Free energy of a spin-1 Heisenberg cluster of six sites

Quantum spins a, b, c, d, e, f of size 1 have H = ΣJ S·S′ = −(a·e + a·f) + b·d + c·d + d·e. With ħ and Boltzmann's constant 1, bound F = −T ln Z at T = 1.

Bounds are rounded outwards (lower ones down, upper ones up), and the gaps between them come from the printed numbers.

There are 3⁶ = 729 states. With X = S(S + 1) = 2, the means mₙ of Hⁿ over them are m₁ = 0, m₂ = ΣJ²XX′/3 = (2×2² + 3×2²)/3 = 20/3 and, with no triangles, m₃ = −ΣJ³XX′/6 = −(−2×2² + 3×2²)/6 = −2/3. Exact integer traces give the next ones as 1000/9, −30, 2576, −3514/3.

Adding angular momenta, −a·(e + f) ≥ −2 and d·(b + c + e) ≥ −4, so H ≥ −6. Likewise −a·(e + f) ≤ 3 and d·(b + c + e) ≤ 3, so H ≤ 6.

Z/729 is the mean over the spectrum of φ(x) = exp(−x), whose derivatives alternate in sign. A Gauss, Radau or Lobatto rule replaces the spectrum by a few weighted nodes with the same first K moments. It fixes none, one or both of those two ends as nodes, and the others are the roots of an orthogonal polynomial. By Hermite's remainder it overestimates Z if it has a node at −6, and otherwise underestimates it.
K = 2: Radau gives (5/32) φ(−6) + (27/32) φ(10/9) ≈ 63.04 + 0.28, so F ≥ −10.740.
   Radau gives (27/32) φ(−10/9) + (5/32) φ(6) ≈ 2.563 + 0.0004, so F ≤ −7.533.
K = 3: Lobatto gives (449/4770) φ(−6) + 0.8148 φ(1/44) + (431/4734) φ(6) ≈ 37.97 + 0.80 + 0.0002, so F ≥ −10.250.
   Gauss, from the roots of 30x² + 3x − 200, gives 0.490319 φ(−2.63247) + 0.5097 φ(2.532) ≈ 6.819 + 0.041, so F ≤ −8.517.
K = 4: Radau, from the roots of 1293x² − 2568x − 5623, gives 0.05320 φ(−6) + 0.6078 φ(−1.317) + 0.3390 φ(3.303) ≈ 21.46 + 2.27 + 0.01, so F ≥ −9.759.
   Radau, from the roots of 1347x² + 2832x − 5983, gives 0.32704 φ(−3.4064) + 0.62259 φ(1.3039) + 0.050369 φ(6) ≈ 9.86 + 0.17 + 0.0001, so F ≤ −8.897.
K = 5: Lobatto, from the roots of 4029x² − 96x − 17701, gives 0.03797 φ(−6) + 0.4609 φ(−2.084) + 0.4672 φ(2.108) + 0.03394 φ(6) ≈ 15.32 + 3.70 + 0.06 + 8×10⁻⁵, so F ≥ −9.541.
   Gauss, from the roots of 8991x³ + 1950x² − 149655x − 7006, gives 0.19266 φ(−4.167) + 0.59946 φ(−0.04679) + 0.20788 φ(3.997) ≈ 12.43 + 0.63 + 0.004, so F ≤ −9.161.
K = 6: Radau, from the roots of x³ − 2.6325x² − 10.986x + 11.612, gives 0.028316 φ(−6) + 0.3235 φ(−2.792) + 0.5156 φ(0.9242) + 0.1326 φ(4.500) ≈ 11.42 + 5.28 + 0.20 + 0.001, so F ≥ −9.420.
   Radau, from the roots of x³ + 2.8465x² − 11.116x − 12.459, gives 0.1253 φ(−4.659) + 0.5142 φ(−0.9635) + 0.3360 φ(2.776) + 0.02445 φ(6) ≈ 13.22 + 1.35 + 0.02 + 6×10⁻⁵, so F ≤ −9.272.

Twenty traces took 0.2 s. Gaps are relative to −T ln 729 − F, which is 2.76 at the last row's midpoint, and some odd K are skipped.
K | F ≥ | F ≤ | gap
6 | −9.420 | −9.272 | 5.4%
7 | −9.375 | −9.323 | 1.9%
8 | −9.359 | −9.342 | 0.62%
9 | −9.3525 | −9.3479 | 0.17%
10 | −9.3508 | −9.3495 | 0.047%
12 | −9.350168 | −9.350105 | 0.0023%
14 | −9.3501412 | −9.3501387 | 9.1×10⁻⁵%
For the lower bound at K = 6, the bond-by-bond floor −8 gives −9.648, and the floor −5.93 from a certified diagonalization gives −9.413.

Lieb's coherent-state bounds put Z/729 between those of classical spins of lengths S and S + 1. On this tree they are products of sinh(u)/u over bonds, where u is |J|/T times the two lengths. The shorter spins have u = 1 (×5) and the longer ones 4 (×5), so −16.20 ≤ F ≤ −7.39.

The susceptibility has χT = tr M²e^(−H/T)/Z, with M = ΣSᶻ. The same rules bound that trace, on the spectrum weighted by M², and it is divided by the opposite bound on Z. The mean of M² over all states is ΣX/3 = 4, that of M²H is (2/9)ΣJXX′ = 8/9, and higher powers of H give 28, 200/27, 40876/81, 10936/243. With K = 12:
T | F ≥ | F ≤ | χT ≥ | χT ≤
4 | −27.193 | −27.192 | 3.839 | 3.840
2 | −14.770 | −14.769 | 3.855 | 3.856
1 | −9.351 | −9.350 | 4.314 | 4.316
1/2 | −7.298 | −7.290 | 5.26 | 5.40
1/4 | −6.56 | −6.48 | 4.88 | 7.94